Choosing moments to bound the energy of a C₁₂H₁₀ non-Kekulé diradical with one pentagon and one hexagon in the Hubbard model

The molecule is C₁₂H₁₀, with the SMILES [CH2]C(=C)C1=Cc2ccccc2[CH]1. Its 12 carbons, numbered in that order, have one π orbital each, and the 13 bonds are 1–2–3, 4–5–…–12, 2–4, 4–12 and 6–11. The Hamiltonian is H = −t Σ hᵢⱼ + U Σ nᵢ↑nᵢ↓, where hᵢⱼ = Σσ (c†ᵢσ cⱼσ + h.c.) hops along a bond. Here t = 1 and U = 6, so energies are in units of t.

E₀ is the lowest energy of this finite lattice model with 12 π electrons. Which of 10 families of constraints raise a lower bound on it most cheaply?

Bounds are rounded outwards (lower ones down, upper ones up), and in the table of candidates, shares between 1.5% and 2% are rounded down. Unless stated otherwise, gaps and percentages come from the printed numbers.

The Hückel levels are −2.394, −1.855, −1.335, −1.194, −0.610, −0.295, 0, 0.824, 1.289, 1.295, 2.081 and 2.194, so 12 free electrons close a shell below a gap of 0.295, at a total of −15.37. With the interaction, the best determinant found, which breaks spin symmetry with |n↑ − n↓| up to 0.95, gives E₀ ≤ −3.8912, and a Lanczos vector of spin 0 over 853,776 determinants gives E₀ ≤ −5.1304. Their difference, 1.2392, serves as the correlation energy.

A ground state makes the matrix ⟨A†B⟩ positive semidefinite for A, B in any list of operators, and has ⟨A†(Σnᵢ − 12)⟩ = 0, so the least ⟨H⟩ under these conditions is a lower bound. The first list has 1, cᵢσ, nᵢ, nᵢ↑nᵢ↓, cᵢ↑cᵢ↓, the spins Sᵢ and their adjoints. Averaging over spin rotations and the four permutations of the atoms that preserve H leaves 233 unknown moments, and the bound is −15.0522. No state has the optimal moments found. They make atom 2 empty, single and double with probabilities p₀ = 0.000, p₁ = 1.000 and p₂ = 0.000, for which Cauchy–Schwarz limits √(⟨h₁₂⟩² + ⟨h₂₃⟩² + ⟨h₂₄⟩²) to √(8p₁)(√p₀ + √p₂) = 0.00, yet they have √(1.302² + 1.302² + 0.746²) = 1.99.

At atom 2 the equations of motion are
  [c₂↑, H] = −c₁↑ − c₃↑ − c₄↑ + 6n₂↓c₂↑,
  [n₂↓c₂↑, H] = 6n₂↓c₂↑ − (n₂↓c₁↑ − S⁻₂c₁↓ + c†₁↓c₂↑c₂↓) − (n₂↓c₃↑ − S⁻₂c₃↓ + c†₃↓c₂↑c₂↓) − (n₂↓c₄↑ − S⁻₂c₄↓ + c†₄↓c₂↑c₂↓).
They suggest some of these 10 candidates, each taken together with adjoints, spin-rotated images and i ↔ j:
- Hubbard operators: nᵢ↓cᵢ↑ on the 12 atoms
- spin-flip hops: c†ᵢ↑cⱼ↓ on the 13 bonds
- singlet pairs: cᵢ↑cⱼ↓ − cᵢ↓cⱼ↑ on the 13 bonds
- spin-dressed electrons: Sᶻᵢcⱼ↑ + S⁻ᵢcⱼ↓ on the 13 bonds
- pair-dressed holes: c†ⱼ↓cᵢ↑cᵢ↓ on the 13 bonds
- spin-3/2 operators: S⁺ᵢcⱼ↓ on the 13 bonds
- assisted hops: Σσ (nᵢ,−σ − ½)c†ᵢσ cⱼσ on the 13 bonds
- distant spin dressings: Sᶻᵢcₖ↑ + S⁻ᵢcₖ↓ on the 18 pairs i, k two bonds apart
- distant charge dressings: nᵢcₖ↑ on the 18 pairs i, k two bonds apart
- three-site density matrices: ρ ⪰ 0 on the 18 connected triples

Each round tries every candidate left. The table gives the share of the remaining gap that it closes, and in brackets the moments that it adds. Of those that close at least 2% and a third of the round's largest share, the best per added moment is kept. A row ends when its family is kept. Nothing tried in round 5 reaches 2%, so we stop there. Figures for sets whose bounds aren't printed use unrounded values.

candidate | round 1 | round 2 | round 3 | round 4 | round 5
Hubbard operators | 84% (91)
spin-flip hops | 0% (147) | 0% (133) | 10% (115) | 0.4% (115) | 0.4% (96)
singlet pairs | 59% (112) | 0% (98) | 0% (98) | 0% (98) | 0% (98)
spin-dressed electrons | 0% (267) | 54% (357)
pair-dressed holes | 52% (251) | 5% (349) | 1% (557) | 1% (557) | 1% (815)
spin-3/2 operators | 0% (185) | 0% (169) | 22% (103)
assisted hops | 50% (556) | 0% (524) | <0.1% (524) | <0.1% (524) | <0.1% (524)
distant spin dressings | 0% (432) | 22% (539) | 46% (839) | 31% (807)
distant charge dressings | 2% (424) | 2% (531) | 1% (867) | 1% (867) | 1.6% (1165)
three-site density matrices | 78% (678) | 23% (628) | 29% (526) | 10% (526) | 1.7% (490)

round | added | moments | largest block | seconds for the kept set | E₀ ≥ | gap/correlation energy
1 | Hubbard operators | 324 | 14 | 0.2 | −6.6765 | 125%
2 | spin-dressed electrons | 681 | 28 | 0.8 | −5.8491 | 58%
3 | spin-3/2 operators | 784 | 28 | 1 | −5.6922 | 45%
4 | distant spin dressings | 1591 | 46 | 4.8 | −5.5172 | 31%

The spin-dressed electrons work together with the Hubbard operators: they raise the bound by under 0.001 in round 1, but by 0.8274 in round 2. Once the Hubbard operators are in, the gain from three-site density matrices falls from 7.692 to 0.355. Leaving one family out of the final set multiplies its gap by 26 (Hubbard operators), 3.1 (spin-dressed electrons), 1.00 (spin-3/2 operators) and 1.45 (distant spin dressings).

Here are some uncertified moments of the optima found, beside the symmetry-averaged trial state's. Spin correlations are left out where the energy needn't fix them yet.

moment | round 1 | round 2 | round 4 | trial state
⟨n₂⟩ | 0.999 | 0.999 | 1.000 | 1.000
⟨n₄⟩ | 1.001 | 1.002 | 1.001 | 1.004
⟨n₅⟩ | 1.000 | 1.000 | 0.999 | 0.998
⟨n₆⟩ | 1.001 | 1.001 | 1.000 | 1.001
⟨n₇⟩ | 0.999 | 0.999 | 1.000 | 0.999
⟨n₁↑n₁↓⟩ | 0.030 | 0.032 | 0.033 | 0.032
⟨n₂↑n₂↓⟩ | 0.081 | 0.076 | 0.076 | 0.076
⟨n₄↑n₄↓⟩ | 0.075 | 0.076 | 0.074 | 0.078
⟨n₅↑n₅↓⟩ | 0.054 | 0.057 | 0.056 | 0.049
⟨n₆↑n₆↓⟩ | 0.076 | 0.078 | 0.076 | 0.077
⟨n₇↑n₇↓⟩ | 0.058 | 0.061 | 0.063 | 0.063
⟨n₈↑n₈↓⟩ | 0.061 | 0.061 | 0.063 | 0.063
⟨h₁₂⟩ | 0.899 | 0.820 | 0.785 | 0.795
⟨h₂₄⟩ | 0.717 | 0.647 | 0.616 | 0.547
⟨h₄₅⟩ | 0.833 | 0.777 | 0.758 | 0.769
⟨h₅₆⟩ | 0.825 | 0.758 | 0.740 | 0.509
⟨h₆₇⟩ | 0.832 | 0.816 | 0.801 | 0.833
⟨h₆,₁₁⟩ | 0.751 | 0.662 | 0.607 | 0.710
⟨h₇₈⟩ | 0.911 | 0.865 | 0.867 | 0.771
⟨S₁·S₂⟩ | – | −0.439 | −0.379 | −0.400
⟨S₂·S₄⟩ | – | −0.305 | −0.205 | −0.185
⟨S₄·S₅⟩ | – | −0.377 | −0.346 | −0.362
⟨S₅·S₆⟩ | – | −0.363 | −0.331 | −0.152
⟨S₆·S₇⟩ | – | −0.418 | −0.346 | −0.386
⟨S₆·S₁₁⟩ | – | −0.273 | −0.181 | −0.281

With the multipliers checked in interval arithmetic, the families kept give −5.5172 ≤ E₀ ≤ −5.1304. For other values of U, here is the bracket with the first list and Hubbard operators, and the share of it that one more family closes.

U | 1 | 2 | 4 | 8 | 16
E₀ ≤ | −12.448 | −10.243 | −7.036 | −3.986 | −2.070
E₀ ≥ | −12.865 | −11.046 | −8.419 | −5.474 | −3.082
spin-flip hops | 0% | 0% | 0% | 0% | 0%
singlet pairs | 0% | 0% | 0% | 0% | 0%
spin-dressed electrons | 52% | 56% | 54% | 55% | 60%
pair-dressed holes | 7% | 7% | 6% | 4% | 2%
spin-3/2 operators | 0% | 0% | 0% | 0% | 0%
assisted hops | 0% | 0% | 0% | 0% | 0%
distant spin dressings | 49% | 40% | 28% | 18% | 10%
distant charge dressings | 16% | 10% | 5% | 1% | 0.3%
three-site density matrices | 27% | 20% | 20% | 26% | 34%